Necessary and sufficient conditions for the well r e^(−r) + e^(−2r) to bind

In the continuum in three dimensions, H = −∇² − g v(r) (ħ = 1, mass ½), with v(r) = r e^(−r) + e^(−2r). For angular momenta ℓ = 0, 1, 2, 5, 6, 7 and 8, bound the coupling at which the first bound state appears.

Bounds and their coefficients are rounded outwards (lower bounds down, sufficient couplings up). The table of lower bounds and the errors come from the printed numbers.

With t = ln r and λ = ℓ + ½, a sector binds exactly when some w(t), which stands for √r times the radial function, has ∫(w′² + λ²w²) dt < g∫q w² dt, where q = r²v. Hölder's inequality and the sharp Sobolev inequality on the line then require g^p I(p) ≥ C(2λ)^(2p−1), with I(p) = ∫q^p dt and C = p^p Γ(p)²/((p − 1)^(p−1) Γ(2p)) (Glaser–Martin–Grosse–Thirring). p = 1 is Bargmann's condition.

I(1) = ∫ [r²e^(−r) + r e^(−2r)] dr = 2 + 1/4 = 9/4 = 2.25, so g ≥ 8λ/9
I(5/4) = ∫ r^(3/2) (r e^(−r) + e^(−2r))^(5/4) dr ≈ 2.14515, so g ≥ 1.4002λ^(6/5)
I(3/2) = ∫ r²(r e^(−r) + e^(−2r))^(3/2) dr ≈ 2.09655, so g ≥ 1.5589λ^(4/3)
I(2) = ∫ [r⁵e^(−2r) + 2r⁴e^(−3r) + r³e^(−4r)] dr = 15/8 + 16/81 + 3/128 = 21731/10368 ≈ 2.09597, so g ≥ 1.5951λ^(3/2)
I(3) = ∫ [r⁸e^(−3r) + 3r⁷e^(−4r) + 3r⁶e^(−5r) + r⁵e^(−6r)] dr = 4480/2187 + 945/4096 + 432/15625 + 5/1944 ≈ 2.30940, so g ≥ 1.4608λ^(5/3)
I(4) = ∫ [r¹¹e^(−4r) + 4r¹⁰e^(−5r) + 6r⁹e^(−6r) + 4r⁸e^(−7r) + r⁷e^(−8r)] dr = 155925/65536 + 580608/1953125 + 35/972 + 23040/5764801 + 315/1048576 ≈ 2.71680, so g ≥ 1.3365λ^(7/4)
I(6) = ∫ [r¹⁷e^(−6r) + 6r¹⁶e^(−7r) + 15r¹⁵e^(−8r) + 20r¹⁴e^(−9r) + 15r¹³e^(−10r) + 6r¹²e^(−11r) + r¹¹e^(−12r)] dr ≈ 4.12106, so g ≥ 1.1783λ^(11/6)
p → ∞ is Hardy's bound. q peaks at r ≈ 2.93, where dq/dr = −r²(r − 3)e^(−r) − 2r(r − 1)e^(−2r) vanishes, and q ≤ 1.3677 gives g ≥ 0.73115λ².

The resulting lower bounds on g are:
ℓ | p = 1 | 5/4 | 3/2 | 2 | 3 | 4 | 6 | ∞
0 | 0.444 | 0.609 | 0.6186 | 0.563 | 0.460 | 0.397 | 0.330 | 0.182
1 | 1.33 | 2.27 | 2.67 | 2.930 | 2.871 | 2.71 | 2.47 | 1.64
2 | 2.22 | 4.20 | 5.28 | 6.30 | 6.727 | 6.64 | 6.32 | 4.56
5 | 4.88 | 10.8 | 15.1 | 20.5 | 25.0 | 26.39 | 26.827 | 22.1
6 | 5.77 | 13.2 | 18.9 | 26.4 | 33.0 | 35.3 | 36.441 | 30.8
7 | 6.66 | 15.7 | 22.8 | 32.7 | 41.9 | 45.4 | 47.37 | 41.1
8 | 7.55 | 18.2 | 27.0 | 39.5 | 51.7 | 56.5 | 59.59 | 52.8

As v never rises, the s wave also needs √g ∫√v dr ≥ π/2 (Calogero–Cohn), and ∫√v dr ≈ 2.89684 gives g ≥ 0.294. Martin's s-wave condition is g² ∫v dr ∫r²v dr ≥ 1. Here ∫v dr = 1 + 1/2 = 3/2 = 1.5 and ∫r²v dr = 6 + 1/4 = 25/4 = 6.25, so g ≥ 0.326.

Any trial w gives a sufficient coupling, the left side's integral over the right's. Calogero's has a kink at r = R, and the Sobolev optimizers are smooth.
ℓ = 0: √min(r/R, R/r) with R = 2.6 gives 1/1.3973, or 0.716. √sech(ln(r/2.5)) gives (3π/8)/1.87612, or 0.6280.
ℓ = 1: min(r/R, R/r)^(3/2) with R = 2.8 gives 3/0.75234, or 3.99. sech(3 ln(r/2.7)/2) gives 4/1.34398, or 2.977.
ℓ = 2: min(r/R, R/r)^(5/2) with R = 2.8 gives 5/0.50104, or 9.98. sech²(5 ln(r/2.7)/4) gives 8/1.18395, or 6.7571.
ℓ = 5: min(r/R, R/r)^(11/2) with R = 2.9 gives 11/0.24343, or 45.2. sech⁵(11 ln(r/2.8)/10) gives (512/21)/0.906709, or 26.890.
ℓ = 6: min(r/R, R/r)^(13/2) with R = 2.9 gives 13/0.20718, or 62.8. sech⁵(13 ln(r/2.8)/10) gives (6656/231)/0.788864, or 36.526.
ℓ = 7: min(r/R, R/r)^(15/2) with R = 3 gives 15/0.18003, or 83.4. sech⁸(15 ln(r/2.8)/16) gives (98304/2431)/0.846992, or 47.75.
ℓ = 8: min(r/R, R/r)^(17/2) with R = 3 gives 17/0.15926, or 106.8. sech⁸(17 ln(r/2.8)/16) gives (32768/715)/0.761315, or 60.198.

A validated node count gives the true thresholds, and relative errors are measured from the middle of its interval. The table has them for the better upper bound and for the best finite p above. Its last columns share out the latter's loss, unless that is negligible, between the two inequalities, in the true state (uncertified).
ℓ | between | upper bound's error | p | its error | Hölder's share | Sobolev's
0 | 0.62569 and 0.62570 | 0.37% | 3/2 | 1.1% | 79% | 21%
1 | 2.9618 and 2.9619 | 0.51% | 2 | 1.1% | 70% | 30%
2 | 6.74965 and 6.74966 | 0.11% | 3 | 0.34% | 76% | 24%
5 | 26.8659 and 26.8660 | 0.090% | 6 | 0.14% | 65% | 35%
6 | 36.4936 and 36.4937 | 0.089% | 6 | 0.14% | 65% | 35%
7 | 47.583 and 47.584 | 0.35% | 6 | 0.45% | 57% | 43%
8 | 60.1347 and 60.1348 | 0.11% | 6 | 0.91% | 55% | 45%